Bosons at fillings 1/2, 3/2 and 6 of the lowest Landau level, with V₀ = 1 and V₂ = 0.3

Spinless bosons on the infinite plane are confined to the lowest Landau level, with ν particles per flux quantum. A pair with relative angular momentum m costs Vₘ, with V₀ = 1 and V₂ = 0.3, and all others zero. We bound e, the least energy per particle, in this projected model.

Bounds are rounded outwards: lower ones down, and upper ones (the trial states' energies) up. Gaps and percentages come from the printed numbers.

The guiding centres Rⱼ have a structure factor s = ⟨|Σⱼ exp(ik·Rⱼ)|²⟩/N ≥ 0, averaged over angles and without the mean density's peak. Write x = k² and [f] = ∫s f exp(−x/2) dx. A particle has on average aₘ = 2ν − 2(−1)ᵐ + [Lₘ] ≥ 0 partners of relative angular momentum m, with Laguerre's Lₘ(x). The statistics make aₘ = 0 for odd m. With U = L₀ + 0.3L₂ = 13/10 − (3/5)x + (3/20)x², e = ½ΣVₘaₘ = 1.3ν − 1.3 + [U]/2. Since s ≥ 0, any W ≤ U has [W] ≤ [U]. A certificate is a W whose moment the constraints bound from below. Interval arithmetic proves each inequality for all x > 0.

ν = 1/2.
W = −0.463L₁ + 0.006L₂ − 0.085L₃ + 0.012L₅ = −0.53 + 0.646x − 0.129x²/2 − 0.035x³/6 + 0.06x⁴/24 − 0.012x⁵/120 ≤ U

x | 0.5 | 1 | 2 | 3.1 | 4 | 7 | 10 | 14.3
U | 1.038 | 0.850 | 0.700 | 0.882 | 1.300 | 4.450 | 10.30 | 23.39
W | −0.224 | 0.048 | 0.494 | 0.881 | 1.186 | 3.152 | 8.647 | 23.20

So [W] = 1.084 + 1.06ν + 0.006a₂, and e ≥ −0.65 + 0.807 = 0.157.

ν = 3/2.
W = −0.45L₁ − 0.08L₃ + 0.02L₅ = −0.51 + 0.59x − 0.04x²/2 − 0.12x³/6 + 0.1x⁴/24 − 0.02x⁵/120 ≤ U

x | 0.5 | 1 | 2 | 3.1 | 4 | 7 | 10 | 14.4
U | 1.038 | 0.850 | 0.700 | 0.882 | 1.300 | 4.450 | 10.30 | 23.76
W | −0.222 | 0.044 | 0.491 | 0.868 | 1.146 | 2.983 | 8.390 | 20.08

So [W] = 1.02 + 1.02ν, and e ≥ 0.65 + 1.275 = 1.925.

ν = 6.
W = −0.4L₁ = −0.4 + 0.4x ≤ U

x | 0.5 | 1 | 2 | 3.3 | 7 | 10 | 15
U | 1.038 | 0.850 | 0.700 | 0.954 | 4.450 | 10.30 | 26.05
W | −0.200 | 0 | 0.400 | 0.920 | 2.400 | 3.600 | 5.600

So [W] = 0.8 + 0.8ν, and e ≥ 6.5 + 2.8 = 9.3.

From above, a condensate with one vortex in each cell of area 2π has e = νΣU(G²) exp(−G²/2), over all reciprocal vectors. The triangular lattice's first shells, of six each, have G² = 4π/√3 times 1, 3 and 4, where U = 4.843, 59.30 and 110.2. The table sums all shells, unrounded, and its rectangular lattice is the best of 93 shapes tried. Laughlin's 1/p state has aₘ = 0 for m < p, so its energy is at most the largest that the constraints then allow.

State | ν = 1/2 | ν = 3/2 | ν = 6
triangular vortex lattice | 1.040 | 3.12 | 12.48
square vortex lattice | 1.015 | 3.05 | 12.17
rectangular vortex lattice, sides 1 : √4 | 0.925 | 2.78 | 11.10
Laughlin fluid | 0.818 (1/2) | – | –
domains of Laughlin's 1/2 and a vortex lattice | – | 3.08 (lattice at ν = 7/4) | –

Optimized lower bounds follow, first from the pair constraints up to a given m, and last with one group of them left out.

Constraints | ν = 1/2 | ν = 3/2 | ν = 6 | Time
m ≤ 2 | 0 | 1.68 | 9.39 | 0.02 s
m ≤ 3 | 0 | 1.68 | 9.39 | 0.02 s
m ≤ 5 | 0.159 | 1.99 | 10.27 | 0.03 s
m ≤ 7 | 0.176 | 2.01 | 10.28 | 0.03 s
m ≤ 11 | 0.177 | 2.01 | 10.31 | 0.05 s
m ≤ 15 | 0.178 | 2.01 | 10.32 | 0.06 s
m ≤ 19 | 0.178 | 2.01 | 10.32 | 0.07 s
m ≤ 19 without the statistics' zeros | 0 | 0.64 | 6.49 | –
m ≤ 19 without aₘ ≥ 0 | 0.165 | 2.00 | 10.30 | –

With gaps relative to the best trial energy:
At ν = 1/2, 0.178 ≤ e ≤ 0.818 (78%).
At ν = 3/2, 2.01 ≤ e ≤ 2.78 (28%).
At ν = 6, 10.32 ≤ e ≤ 11.10 (7.0%).

The first amplitudes at the relaxations' optima are uncertified, and 0 means under 0.0005.

m | 0 | 2 | 4 | 6
ν = 1/2: aₘ with pair constraints | 0.36 | 0 | 6.99 | 0
ν = 3/2: aₘ with pair constraints | 3.18 | 2.87 | 14.82 | 0.58
in the best trial state | 4.27 | 4.24 | 11.26 | 2.43
ν = 6: aₘ with pair constraints | 16.09 | 15.18 | 49.18 | 7.15
in the best trial state | 17.10 | 16.96 | 45.06 | 9.72